Bound states of a waveguide link with two leads

· A · · B · · ·
· C · · D E · ↑
F G H I J K L M
· · N · · O · ·
P Q R · · · · ·
↓ · · · · · · ·

A to R are unit squares. Each arrow continues its row or column to infinity. With hard walls, bound the eigenvalues λₙ of −∇² below the continuum.

Bounds are rounded outwards (lower ones down, upper ones up). Gaps and binding energies come from the printed numbers.

The leads are 1 wide, so the continuum's edge is π² = 9.869604. Hersch's method gives each shared border its own number p, and adds p∫ψ² over that border to the energy on one side and −p∫ψ² on the other, which changes nothing in total. Each piece then separates into intervals with these Robin coefficients at their ends (∞ at walls), and λ₁ is at least the lowest piece's level. The table gives each interval's two coefficients and its ground state, with rounded constants and coordinates measured within the piece, and adds up the exact levels, each rounded down.

piece | x ends: ground state | y ends: ground state | level ≥
A | (∞, ∞): sin(πx) | (−2.5, ∞): sinh(2.46(1−y)) | 9.86 − 6.08 = 3.78
B | (∞, ∞): sin(πx) | (−2.5, ∞): sinh(2.46(1−y)) | 9.86 − 6.08 = 3.78
C | (∞, ∞): sin(πx) | (−2.4, 2.5): sinh(2.40(1−y) + 1.9) | 9.86 − 5.76 = 4.10
D | (∞, 0.2): sin(1.69x) | (−0.3, 2.5): sin(0.903(1−y) + 0.35) | 2.85 + 0.81 = 3.66
E | (−0.2, ∞): sin(1.43(1−x)) | (−0.4, ∞): sin(1.26(1−y)) | 2.05 + 1.59 = 3.64
F | (∞, −2.5): sinh(2.46x) | (∞, ∞): sin(πy) | −6.08 + 9.86 = 3.78
G | (2.5, −1.4): sinh(1.34x + 0.60) | (∞, 2.4): sin(2.36y) | −1.81 + 5.58 = 3.77
H | (1.4, −1.4): exp(1.4x) | (2.4, ∞): sin(2.36(1−y)) | −1.96 + 5.58 = 3.62
I | (1.4, −2.4): cosh(2.41x + 0.66) | (∞, ∞): sin(πy) | −5.81 + 9.86 = 4.05
J | (2.4, −0.4): sin(0.783x + 0.32) | (∞, 0.3): sin(1.74y) | 0.61 + 3.03 = 3.64
K | (0.4, 2.4): sin(1.35(1−x) + 0.51) | (2.5, 0.4): sin(1.36y + 0.50) | 1.81 + 1.84 = 3.65
L | (−2.4, 1.6): cosh(2.41(1−x) + 0.80) | (∞, ∞): sin(πy) | −5.80 + 9.86 = 4.06
M | (−1.6, ∞): sinh(1.43(1−x)) | (∞, 2.49): sin(2.38y) | −2.04 + 5.65 = 3.61
N | (∞, ∞): sin(πx) | (1.5, −2.4): cosh(2.41y + 0.73) | 9.86 − 5.81 = 4.05
O | (∞, ∞): sin(πx) | (∞, −2.5): sinh(2.46y) | 9.86 − 6.08 = 3.78
P | (∞, −1.6): sinh(1.43x) | (2.49, ∞): sin(2.38(1−y)) | −2.04 + 5.65 = 3.61
Q | (1.6, −2.4): cosh(2.41x + 0.80) | (∞, ∞): sin(πy) | −5.80 + 9.86 = 4.06
R | (2.4, ∞): sin(2.36(1−x)) | (∞, −1.5): sinh(1.29y) | 5.58 − 1.66 = 3.92

The leads at M and P, with p = −2.49, have π² − 2.49² ≥ 3.66. So λ₁ ≥ 3.61.

Cutting off a lead 1.5 widths down with a Robin wall of coefficient κ leaves a tail that costs at least its threshold minus κ². So λₙ is at least the smaller of that and the cut region's n-th level, which finite elements bound by Lehmann–Goerisch. The same functions, with tails that decay at the rate κ, give upper bounds. Binding is the edge minus the upper bound.

n | κ | lower | upper | binding/edge | gap/binding
1 | 2.415 | 4.03205 | 4.03209 | 59.1% | 0.00069%
2 | 1.621 | 7.23861 | 7.23910 | 26.7% | 0.019%
3 | 1.35 | 8.04577 | 8.04624 | 18.5% | 0.026%
4 | 1.007 | 8.85327 | 8.85339 | 10.3% | 0.012%
5 | 0.8057 | 9.22011 | 9.22025 | 6.58% | 0.022%
6 | 0.7161 | 9.35640 | 9.35654 | 5.20% | 0.027%
7 | 0.1695 | 9.84061 | 9.84081 | 0.29% | 0.69%

Neumann cuts at the arrows' tails leave level 8 at or above 10.26, so exactly seven levels lie below the edge. The maps give the trial probabilities in percent (uncertified), with the sign of ψ, or ± where both signs matter.

n = 1, with under 1% in the leads:
 · <1  ·  ·  1  ·  ·  ·
 · <1  ·  · 21 19  ·  ·
<1 <1 <1  1 24 32  1 <1
 ·  · <1  ·  ·  1  ·  ·
<1 <1 <1  ·  ·  ·  ·  ·

n = 2, with under 1% in the leads:
  ·  <1   ·   ·  <1   ·   ·   ·
  ·  +7   ·   ·  <1  <1   ·   ·
 +3 +36 +39  +5  <1  <1  <1  <1
  ·   ·  +9   ·   ·  <1   ·   ·
 <1  <1  +1   ·   ·   ·   ·   ·

n = 3, with 1% in the leads:
  ·  <1   ·   ·  −3   ·   ·   ·
  ·  <1   ·   · −24  ±3   ·   ·
 <1  <1  <1  −1  −7 +38 +13  +3
  ·   ·  <1   ·   ·  +7   ·   ·
 <1  <1  <1   ·   ·   ·   ·   ·

n = 4, with 8% in the leads:
  ·  <1   ·   ·  <1   ·   ·   ·
  ·  −4   ·   ·  <1  <1   ·   ·
 −2 −10  +4  +2  <1  <1  <1  <1
  ·   · +11   ·   ·  <1   ·   ·
+18 +20 +21   ·   ·   ·   ·   ·

n = 5, with 11% in the leads:
  ·  +1   ·   ·  <1   ·   ·   ·
  ·  +8   ·   ·  +1  +2   ·   ·
 +4 +16 −15 −10  −3  <1  <1  <1
  ·   ·  −5   ·   ·  <1   ·   ·
+17  +7  <1   ·   ·   ·   ·   ·

n = 6, with 34% in the leads:
  ·  <1   ·   ·  +1   ·   ·   ·
  ·  <1   ·   ·  +3  ±1   ·   ·
 <1  <1  <1  <1  ±1  −3 +12 +44
  ·   ·  <1   ·   ·  −1   ·   ·
 <1  <1  <1   ·   ·   ·   ·   ·

n = 7, with 34% in the leads:
  ·  <1   ·   ·  +1   ·   ·   ·
  ·  <1   ·   ·  ±4  +5   ·   ·
 <1  <1  −1  −8 −12  ±1  <1  <1
  ·   ·  +6   ·   ·  <1   ·   ·
 −7  ±4 +17   ·   ·   ·   ·   ·